Order of two Bloch levels at R in a simple cubic lattice with space group Pm3̄m

A particle in the infinite continuum has H = −∇² + V, with

V = −0.8 C₁
C₁ = cos 2x cos y + cos 2x cos z + cyclic

Lengths are in units of a/2π and energies of (2πħ/a)²/2m, for a cube of side a. Reciprocal vectors G = (h, j, l) have integer entries, and |G|² = h² + j² + l².

At Bloch vector k = (1/2, 1/2, 1/2), sector A is even under (x, y, z) → (−y, −x, z) and (−z, y, −x), and odd under (x, −y, z). Sector B is even under (y, x, z) and (x, y, −z), and odd under (x, −y, z). Bound their lowest levels, E_A and E_B, and Δ = E_B − E_A. “+ cyclic” adds the two images, under x → y → z → x, of all the terms before it in its sum.

Bounds are rounded outwards (lower ones down, upper ones up), and each term in a sum's upper bound is rounded up. Percentages and bounds on Δ come from the printed numbers.

Term by term, V ≥ v = −(0.8×6) = −4.8.

Sector A has symmetrized waves of kinetic energy 0.75, 2.75, 4.75, …, of which five are needed.

function | kinetic energy t | mean square
f₁ = sin(x/2) sin(y/2) sin(z/2) | 0.75 | 1/8
f₂ = sin(3x/2) sin(y/2) sin(z/2) + cyclic | 2.75 | 3/8
f₃ = sin(3x/2) sin(3y/2) sin(z/2) + cyclic | 4.75 | 3/8
f₄ = sin(5x/2) sin(y/2) sin(z/2) + cyclic | 6.75 | 3/8
f₅ = sin(5x/2) sin(3y/2) sin(z/2) + sin(5x/2) sin(y/2) sin(3z/2) + cyclic | 8.75 | 3/4

C₁f₁ = (1/2) f₂ − (1/2) f₃ − (1/2) f₄ + (1/4) f₅
Vf₁ = −0.4 f₂ + 0.4 f₃ + 0.4 f₄ − 0.2 f₅

So f₁ has energy θ = 0.75, and squared couplings (after normalization) w₂ = 0.4²×3 = 0.48, w₃ = 0.4²×3 = 0.48, w₄ = 0.4²×3 = 0.48 and w₅ = 0.2²×6 = 0.24. W = V − v is nonnegative with mean 4.8 in f₁, so Cauchy–Schwarz gives W ≥ |Wf₁⟩⟨Wf₁|/⟨f₁, Wf₁⟩ (Aronszajn). This rank-one term lifts the lowest level of −∇² + v from −4.05 to at least E, for any E between that and the next level, −2.05, at which Σ w/(t + v − E) ≤ 4.8²/(E + 4.05) − 4.8. At E = −2.13 the left side is 0.48/0.08 + 0.48/2.08 + 0.48/4.08 + 0.24/6.08 ≤ 6.000 + 0.231 + 0.118 + 0.040 = 6.389 and the right is at least 7.2, so E_A ≥ −2.13. V averages 0.8 in f₂, so f₁ + u f₂ has energy (0.75 − 2.4 u + 10.65 u²)/(1 + 3 u²), and u = 0.14 gives E_A ≤ 0.59.

Sector B starts at t = 0.75, 2.75, 2.75, …, of which seven are needed.

function | t | mean square
g₁ = sin(x/2) sin(y/2) cos(z/2) | 0.75 | 1/8
g₂ = sin(x/2) sin(y/2) cos(3z/2) | 2.75 | 1/8
g₃ = sin(3x/2) sin(3y/2) cos(z/2) | 4.75 | 1/8
g₄ = sin(x/2) sin(y/2) cos(5z/2) | 6.75 | 1/8
g₅ = sin(5x/2) sin(3y/2) cos(z/2) + sin(3x/2) sin(5y/2) cos(z/2) | 8.75 | 1/4
g₆ = sin(5x/2) sin(y/2) cos(3z/2) + sin(x/2) sin(5y/2) cos(3z/2) | 8.75 | 1/4
g₇ = sin(3x/2) sin(y/2) cos(5z/2) + sin(x/2) sin(3y/2) cos(5z/2) | 8.75 | 1/4

C₁g₁ = −(1/2) g₂ − (1/2) g₃ − (1/2) g₄ + (1/4) g₅ + (1/4) g₆ + (1/4) g₇
Vg₁ = 0.4 g₂ + 0.4 g₃ + 0.4 g₄ − 0.2 g₅ − 0.2 g₆ − 0.2 g₇

Here θ = 0.75, and w₂ = 0.4² = 0.16, w₃ = 0.4² = 0.16, w₄ = 0.4² = 0.16, w₅ = 0.2²×2 = 0.08, w₆ = 0.2²×2 = 0.08 and w₇ = 0.2²×2 = 0.08. Now W has mean 4.8, and E = −2.08 lies between −4.05 and −2.05. The sum is 0.16/0.03 + 0.16/2.03 + 0.16/4.03 + 0.24/6.03 ≤ 5.334 + 0.079 + 0.040 + 0.040 = 5.493, against 4.8²/1.97 − 4.8 ≥ 6.895, so E_B ≥ −2.08. V averages 0 in g₂, so g₁ + u g₂ has energy (0.75 + 0.8 u + 2.75 u²)/(1 + u²), and u = −0.19 gives E_B ≤ 0.68.

So far −2.67 ≤ Δ ≤ 2.81, which leaves the order open. Now let P project on a sector's n functions of least kinetic energy, listed above or not. Ritz's upper bound ignores the rest. Schur's lower bound keeps the couplings to them, but lowers V to −4.8 among them. Aronszajn's lowers W = V + 4.8 ≥ 0 to WP(PWP)⁻¹PW, and also bounds the second level, which Temple's inequality needs.

sector | n | Ritz (upper) | Schur | Aronszajn | Temple | (upper − best lower)/splitting | time
A | 1 | 0.75 | −2.24 | −2.13 | no bound | 2290% | 6 ms
A | 3 | 0.52 | 0.28 | 0.29 | 0.11 | 183% | 4 ms
A | 7 | 0.4554 | 0.4486 | 0.4488 | 0.4354 | 5.2% | 5 ms
A | 16 | 0.451461 | 0.451413 | 0.451413 | 0.451132 | 0.038% | 6 ms
A | 39 | 0.45142267 | 0.45142263 | 0.45142263 | 0.45142227 | 3.2×10⁻⁵% | 7 ms
B | 1 | 0.75 | −2.11 | −2.08 | no bound | 2250% | 5 ms
B | 3 | 0.68 | −0.28 | −0.23 | no bound | 724% | 3 ms
B | 8 | 0.610 | 0.531 | 0.534 | 0.474 | 60% | 6 ms
B | 22 | 0.57753 | 0.57704 | 0.57705 | 0.57427 | 0.38% | 7 ms
B | 50 | 0.5771853 | 0.5771839 | 0.5771839 | 0.5771682 | 0.0011% | 11 ms

Hence 0.12576123 ≤ Δ ≤ 0.12576267, and A is lower. Among all the levels at this k (uncertified), E_A is band 2 and E_B is shared by bands 3 to 5.

First-order perturbation theory gives Δ = 0, missing the splitting. Second order gives 0.75 − 0.48/2 − 0.48/4 − 0.48/6 − 0.24/8 ≈ 0.2800 for A, which is provably too low, by about 136% of |Δ|. For B it gives 0.75 − 0.16/2 − 0.16/4 − 0.16/6 − 0.24/8 ≈ 0.5733, which is provably too low, by about 3.1% of |Δ|.

Against E_B ≈ 0.5772, at n = 8 the Ritz value, 0.6093, is 0.0321 too high and the Schur bound, 0.5316, is 0.0456 too low. The omitted part of the state has mean kinetic energy 8.9 and mean potential 0.1 (uncertified), where the bound assumes −4.8. Giving every omitted function the least of their kinetic energies, 8.75, makes the Schur bound 0.5281, which multiplies its error by 1.1.